Limits on short-range order in an alloy on the bcc lattice

The infinite bcc lattice consists of the integer points (x, y, z) with all three coordinates even or all odd, with metric R² = x² + y² + z². A fraction θ of the sites hold solute atoms (n = 1), and the rest host atoms (n = 0). Each symmetry class of pairs has a mean P = ⟨nᵢnⱼ⟩ and a Warren–Cowley parameter α = (P − θ²)/(θ − θ²).

class | R² | example | pairs per site
1 | 3 | (0,0,0) to (1,1,1) | 4
3 | 8 | (0,0,0) to (2,2,0) | 6
4 | 11 | (0,0,0) to (3,1,1) | 12
5 | 12 | (0,0,0) to (2,2,2) | 4

Bound α₅ from both sides, over all arrangements with (θ, α₁, α₃, α₄) = (1/6, 0.2, −0.1, −0.05), (2/5, −0.25, 0.75, −0.2), (1/4, −0.05, −0.05, −0.2), (1/2, −0.3, 0.6, −0.5) or (1/3, 0.7, 0.8, 0.7).

An inequality that holds in every state of a small cluster can be averaged over all the cluster's symmetry images. That makes it a linear constraint on the moments (θ, P₁, P₃, P₄, P₅) in any configuration, periodic or not. Below, a, b, c, … are the values on a cluster's sites, in order, and brackets give the classes of their pairs. Coexisting domains of periodic structures attain any weighted mean of their moments.

For (1/6, 0.2, −0.1, −0.05), P = (1 + 5α)/36.
Trivially P₁ ≥ 0, so α₁ ≥ −1/5. Let I be the pure host, with moments (0, 0, 0, 0, 0). Let II be solute atoms only at (3,3,−1), (0,−2,0), (−2,0,0), (0,0,0), (2,0,0), (4,0,0), (0,2,0), (0,4,0), (3,3,1), (5,3,1), (3,5,1), (4,0,2), (0,4,2), (1,−1,3), (−1,1,3), (1,1,3), (1,1,5), with periods (4,4,4), (4,−4,4), (−4,4,4) (64-site cell, space group Im-3m), with moments (17/64, 0, 1/16, 3/32, 1/32). The mixture (19/51) I + (32/51) II attains it.
On the pair a (0,0,0), b (1,1,1) [in class 1], L₁ = ⟨a(1−b)⟩ = θ − P₁ ≥ 0.
P₁ = θ − L₁ ≤ 1/6, so α₁ ≤ 1. Let III be the pure solute, with moments (1, 1, 1, 1, 1). The mixture (5/6) I + (1/6) III attains it.

Now fix α₁ = 0.2, so that P₁ = 1/18.
On the centred tetrahedron a (0,0,0), b (2,2,0), c (1,1,1), d (2,0,2), e (0,2,2) [ac, bc, cd, ce in class 1; ab, ad, ae, bd, be, de in 3], the integer N = a+b−c+d+e has ⟨N⟩ = 3θ and ⟨N²⟩ = 5θ − 8P₁ + 12P₃, so N(N−1) ≥ 0 gives L₂ = θ − 4P₁ + 6P₃ ≥ 0.
P₃ = (4P₁ + L₂ − θ)/6 ≥ 1/108, so α₃ ≥ −2/15. Let IV be solute atoms only at (0,0,0), with periods (1,1,1), (−1,3,−1), (−1,−1,3) (4-site cell, space group R-3m), with moments (1/4, 1/16, 0, 1/16, 1/4). Let V be solute atoms only where x − z ≡ 0 mod 3 (3-site cell, space group Fmmm), with moments (1/3, 1/6, 1/18, 1/18, 1/6). The mixture (7/18) I + (4/9) IV + (1/6) V attains it.
On (0,0,0), (2,2,0) [in class 3], L₃ = ⟨b(1−a)⟩ = θ − P₃ ≥ 0.
P₃ = θ − L₃ ≤ 1/6, so α₃ ≤ 1. Let VI be solute atoms only where x ≡ 0 mod 2 (2-site cell, B2 order), with moments (1/2, 0, 1/2, 0, 1/2). The mixture (13/18) I + (2/9) VI + (1/18) III attains it.

Now fix α₃ = −0.1, so that P₁ = 1/18 and P₃ = 1/72.
Trivially P₄ ≥ 0, so α₄ ≥ −1/5. Let VII be solute atoms only at (−1,−1,−1), (0,0,0), (4,0,0), (0,4,0), (4,4,0), (−1,−1,1), with periods (6,0,0), (0,6,0), (0,0,6) (54-site cell, space group P4/mmm), with moments (1/9, 1/27, 1/162, 0, 0). Let VIII be solute atoms only at (1,−1,−1), (0,0,0), (4,2,0), (0,4,0), (1,−1,1), (0,2,4), with periods (5,−3,−1), (1,3,5), (1,−3,5) (39-site cell, space group I4/m), with moments (2/13, 2/39, 1/117, 0, 0). Let IX be solute atoms only at (0,−2,0), (−2,0,0), (0,0,0), (2,2,0), (3,3,1), (−1,3,3), with periods (4,4,0), (4,0,4), (0,4,4) (32-site cell, space group I4/mmm), with moments (3/16, 1/16, 1/48, 0, 0). The mixture (1/20) VII + (91/180) VIII + (4/9) IX attains it.
On a (1,1,−1), b (0,0,0), c (2,2,0), d (1,−1,1), e (−1,1,1), f (2,0,2), g (0,2,2) [ab, ac, bd, be, df, eg in 1; ad, ae, bc, bf, bg, cf, cg, de, fg in 3; af, ag, cd, ce, dg, ef in 4], N = b+c+f+g−a−d−e has ⟨N⟩ = θ and ⟨N²⟩ = 7θ − 12P₁ + 18P₃ − 12P₄, so N(N−1) ≥ 0 gives L₄ = θ − 2P₁ + 3P₃ − 2P₄ ≥ 0.
P₄ = (θ − 2P₁ + 3P₃ − L₄)/2 ≤ 7/144, so α₄ ≤ 3/20. Let X be solute atoms only where 5x − z ≡ 0, 2, 6, 20 mod 24 (12-site cell, space group Ibam), with moments (1/3, 1/6, 1/18, 1/12, 0). The mixture (7/18) I + (14/27) IV + (1/12) X + (1/108) III attains it.

Now fix α₄ = −0.05, so that P₁ = 1/18, P₃ = 1/72 and P₄ = 1/48.
Trivially P₅ ≥ 0, so α₅ ≥ −1/5. Let XI be solute atoms only where z ≡ 0 mod 4 (4-site cell, space group P4/mmm), with moments (1/4, 0, 1/12, 0, 0). Let XII be solute atoms only where x + y + z ≡ 0 mod 4 (4-site cell, D0₃ order), with moments (1/4, 0, 1/4, 0, 0). Let XIII be solute atoms only at (0,0,0), (1,3,3), with periods (2,0,0), (0,4,0), (0,0,4) (8-site cell, space group Cmcm), with moments (1/4, 1/16, 0, 1/16, 0). The mixture (51/76) VII + (23/684) XI + (1/684) XII + (10/57) XIII + (9/76) X attains it.
On a (−1,−1,−1), b (2,0,0), c (0,2,0), d (1,1,1), e (0,0,2) [bd, cd, de in 1; bc, be, ce in 3; ab, ac, ae in 4; ad in 5], N = a+b+c−d+e has ⟨N⟩ = 3θ and ⟨N²⟩ = 5θ − 6P₁ + 6P₃ + 6P₄ − 2P₅, so N(N−1) ≥ 0 gives L₅ = θ − 3P₁ + 3P₃ + 3P₄ − P₅ ≥ 0.
P₅ = θ − 3P₁ + 3P₃ + 3P₄ − L₅ ≤ 5/48, so α₅ ≤ 11/20. Let XIV be solute atoms only at (0,0,0), with periods (2,2,2), (2,−2,2), (−2,2,2) (8-site cell, space group Im-3m), with moments (1/8, 0, 0, 0, 1/8). Let XV be solute atoms only where 3x − y − 2z ≡ 0 mod 7 (7-site cell, space group R-3), with moments (1/7, 1/28, 0, 0, 1/28). The mixture (2/9) I + (2/9) XIV + (7/36) XV + (1/9) IV + (1/4) V attains it. These bounds on α₅ span 63% of a lone pair's range, −1/5 to 1.

For (2/5, −0.25, 0.75, −0.2), P = (4 + 6α)/25, so P₁ = 1/10, P₃ = 17/50 and P₄ = 14/125.
On the tetrahedron a (1,1,−1), b (0,2,0), c (−1,−1,1), d (2,0,2) [ab in 1; ad, bc, cd in 4; ac, bd in 5], N = a+b+c+d has ⟨N⟩ = 4θ and ⟨N²⟩ = 4θ + 2P₁ + 6P₄ + 4P₅, so (N−1)(N−2) ≥ 0 gives L₆ = 1 − 4θ + P₁ + 3P₄ + 2P₅ ≥ 0.
P₅ = (4θ + L₆ − 1 − P₁ − 3P₄)/2 ≥ 41/500, so α₅ ≥ −13/40. Let XVI be solute atoms only where z ≡ 0 mod 3 (3-site cell, C11b order), with moments (1/3, 0, 1/9, 1/9, 0). Let XVII be solute atoms only where z ≡ 0, 1 mod 5 (5-site cell, space group I4/mmm), with moments (2/5, 1/5, 2/15, 2/15, 0). Let XVIII be solute atoms only where x + y + z ≡ 0, 1 mod 4 (4-site cell, B32 order), with moments (1/2, 1/4, 1/2, 1/4, 0). The mixture (32/125) XII + (81/500) XVI + (9/100) XVII + (41/250) VI + (41/125) XVIII attains it.
On a (0,0,−2), b (2,0,−2), c (−1,−1,−1), d (1,−1,−1), e (−1,1,−1), f (1,1,−1), g (0,−2,0), k (2,−2,0), l (0,0,0), m (2,0,0), o (0,2,0), p (2,2,0), r (−1,−1,1), s (1,−1,1), t (−1,1,1), u (1,1,1), v (0,0,2), w (2,0,2), add these lines, whose means follow the arrows:
  10(c + e + r + t) + 8(a + g + o + v) + 2(d + f + s + u) → 80θ
  8(dm + fm + ms + mu) + 5(ac + ad + ae + af + cg + dg + eo + fo + gr + gs + ot + ou + rv + sv + tv + uv) → 112P₁
  4(bl + kl + lp + lw) − 2(cf + cs + de + dr + eu + ft + ru + st) → 0, in class 3
  −5(ar + as + at + au + co + cv + do + dv + eg + ev + fg + fv + gt + gu + or + os) − 8(cm + em + mr + mt) → −112P₄
  −4(ak + ap + bg + bo + gw + kv + ow + pv) − 12(cu + dt + es + fr) → −80P₅
  2(ce + cr + df + ds + et + fu + rt + su) − 4(al + gl + lo + lv) → 0, in a further class 2, with R² = 4
  4(bw + kp) − 4(av + go) → 0, in a further class 6, with R² = 16
Over 2¹⁸ states the least sum is 0, so L₇ = 5θ + 7P₁ − 7P₄ − 5P₅ ≥ 0.
P₅ = (5θ + 7P₁ − 7P₄ − L₇)/5 ≤ 479/1250, so α₅ ≤ 93/100. Let XIX be solute atoms only where 3x − z ≡ 0, 2 mod 8 (4-site cell, space group Imma), with moments (1/2, 1/8, 1/4, 7/24, 1/4). The mixture (393/2000) I + (21/125) IV + (483/1000) VI + (9/125) XIX + (161/2000) III only reaches 37/40. These bounds on α₅ span 75% of a lone pair's range, −2/3 to 1.

For (1/4, −0.05, −0.05, −0.2), P = (1 + 3α)/16, so P₁ = 17/320, P₃ = 17/320 and P₄ = 1/40.
Trivially P₅ ≥ 0, so α₅ ≥ −1/3. Let XX be solute atoms only where 2x + z ≡ 0 mod 5 (5-site cell, space group I4/m), with moments (1/5, 0, 0, 1/15, 0). Let XXI be solute atoms only where x − 2z ≡ 0, 1 mod 9 (9-site cell, space group C2/m), with moments (2/9, 1/18, 0, 1/27, 0). The mixture (3237/21760) VIII + (63/4352) XX + (189/1360) XXI + (2563/5440) XI + (1233/5440) X attains it.
On the sites of L₇, add:
  10(d + f + s + u) + 8(a + g + o + v) + 2(c + e + r + t) → 80θ
  −5(ac + ad + ae + af + cg + dg + eo + fo + gr + gs + ot + ou + rv + sv + tv + uv) − 8(dm + fm + ms + mu) → −112P₁
  4(bl + kl + lp + lw) − 2(cf + cs + de + dr + eu + ft + ru + st) → 0, in class 3
  8(cm + em + mr + mt) + 5(ar + as + at + au + co + cv + do + dv + eg + ev + fg + fv + gt + gu + or + os) → 112P₄
  −4(ak + ap + bg + bo + gw + kv + ow + pv) − 12(cu + dt + es + fr) → −80P₅
  2(ce + cr + df + ds + et + fu + rt + su) − 4(al + gl + lo + lv) → 0, in class 2
  4(bw + kp) − 4(av + go) → 0, in class 6
Over 2¹⁸ states the least sum is 0, so L₈ = 5θ − 7P₁ + 7P₄ − 5P₅ ≥ 0.
P₅ = (5θ − 7P₁ + 7P₄ − L₈)/5 ≤ 337/1600, so α₅ ≤ 79/100. Let XXII be solute atoms only at (0,0,0), with periods (0,2,0), (2,0,2), (2,0,−2) (4-site cell, space group P4/mmm), with moments (1/4, 0, 1/12, 0, 1/4). The mixture (21/320) I + (3/80) XIV + (15/32) XXII + (7/40) IV + (81/320) V only reaches 31/40. These bounds on α₅ span 84% of a lone pair's range, −1/3 to 1.

For (1/2, −0.3, 0.6, −0.5), P = (1 + α)/4, so P₁ = 7/40, P₃ = 2/5 and P₄ = 1/8.
On a cluster of 16 sites, optimized weights (not listed), checked on all 2¹⁶ states, give L₉ = 60 − 171θ − 26P₁ − 9P₃ + 146P₄ + 60P₅ ≥ 0.
P₅ = (171θ + 26P₁ + 9P₃ + L₉ − 60 − 146P₄)/60 ≥ 77/300, so α₅ ≥ 2/75. Let XXIII be solute atoms only at (0,0,−2), (−2,0,0), (0,0,0), (−2,2,0), (0,2,0), (−1,1,1), (−1,3,1), (1,3,1), (3,3,1), (−2,0,2), (0,2,2), (2,2,2), (3,1,3), (−1,3,3), (1,3,3), (3,3,3), with periods (4,4,0), (4,0,4), (0,4,4) (32-site cell, space group I4₁22), with moments (1/2, 5/16, 11/48, 3/16, 3/16). Let XXIV be solute atoms only at (0,0,−2), (1,1,−1), (0,−2,0), (−2,0,0), (0,0,0), (2,0,0), (0,2,0), (2,2,0), (1,1,1), (3,1,1), (1,3,1), (3,3,1), (2,2,2), (3,1,3), (−1,3,3), (1,3,3), with periods (4,4,0), (4,0,4), (0,4,4) (32-site cell, space group Imma), with moments (1/2, 5/16, 13/48, 3/16, 3/16). The mixture (2/5) VI + (1/5) XVIII + (1/5) XXIII + (1/5) XXIV only reaches 1/10.
P₅ = (5θ − 7P₁ + 7P₄ − L₈)/5 ≤ 43/100, so α₅ ≤ 18/25. Let XXV be solute atoms only where x − z ≡ 0, 2 mod 8 (4-site cell, space group Cmme), with moments (1/2, 3/8, 1/4, 5/24, 1/4). The mixture (1/160) I + (9/40) V + (43/80) VI + (3/20) XXV + (13/160) III only reaches 7/10. These bounds on α₅ span 35% of a lone pair's range, −1 to 1. They rule out α₅ = 0.

For (1/3, 0.7, 0.8, 0.7), P = (1 + 2α)/9, so P₁ = 4/15, P₃ = 13/45 and P₄ = 4/15.
On (0,0,0), (1,1,1), (2,2,2) [ab, bc in 1; ac in 5], (a−b+c)(a−b+c−1) ≥ 0 gives L₁₀ = θ − 2P₁ + P₅ ≥ 0.
P₅ = 2P₁ + L₁₀ − θ ≥ 1/5, so α₅ ≥ 2/5. Let XXVI be solute atoms only where z ≡ 0, 1 mod 4 (4-site cell, B11 order), with moments (1/2, 1/4, 1/6, 1/4, 0). The mixture (8/15) I + (2/15) XXVI + (2/15) XVIII + (1/5) III attains it.
P₅ = (5θ + 7P₁ − 7P₄ − L₇)/5 ≤ 1/3, so α₅ ≤ 1. The mixture (1/2) I + (8/45) IV + (1/15) VI + (23/90) III attains it. These bounds on α₅ span 40% of a lone pair's range, −1/2 to 1. They rule out α₅ = 0.

The searches whose results were kept took 4 s.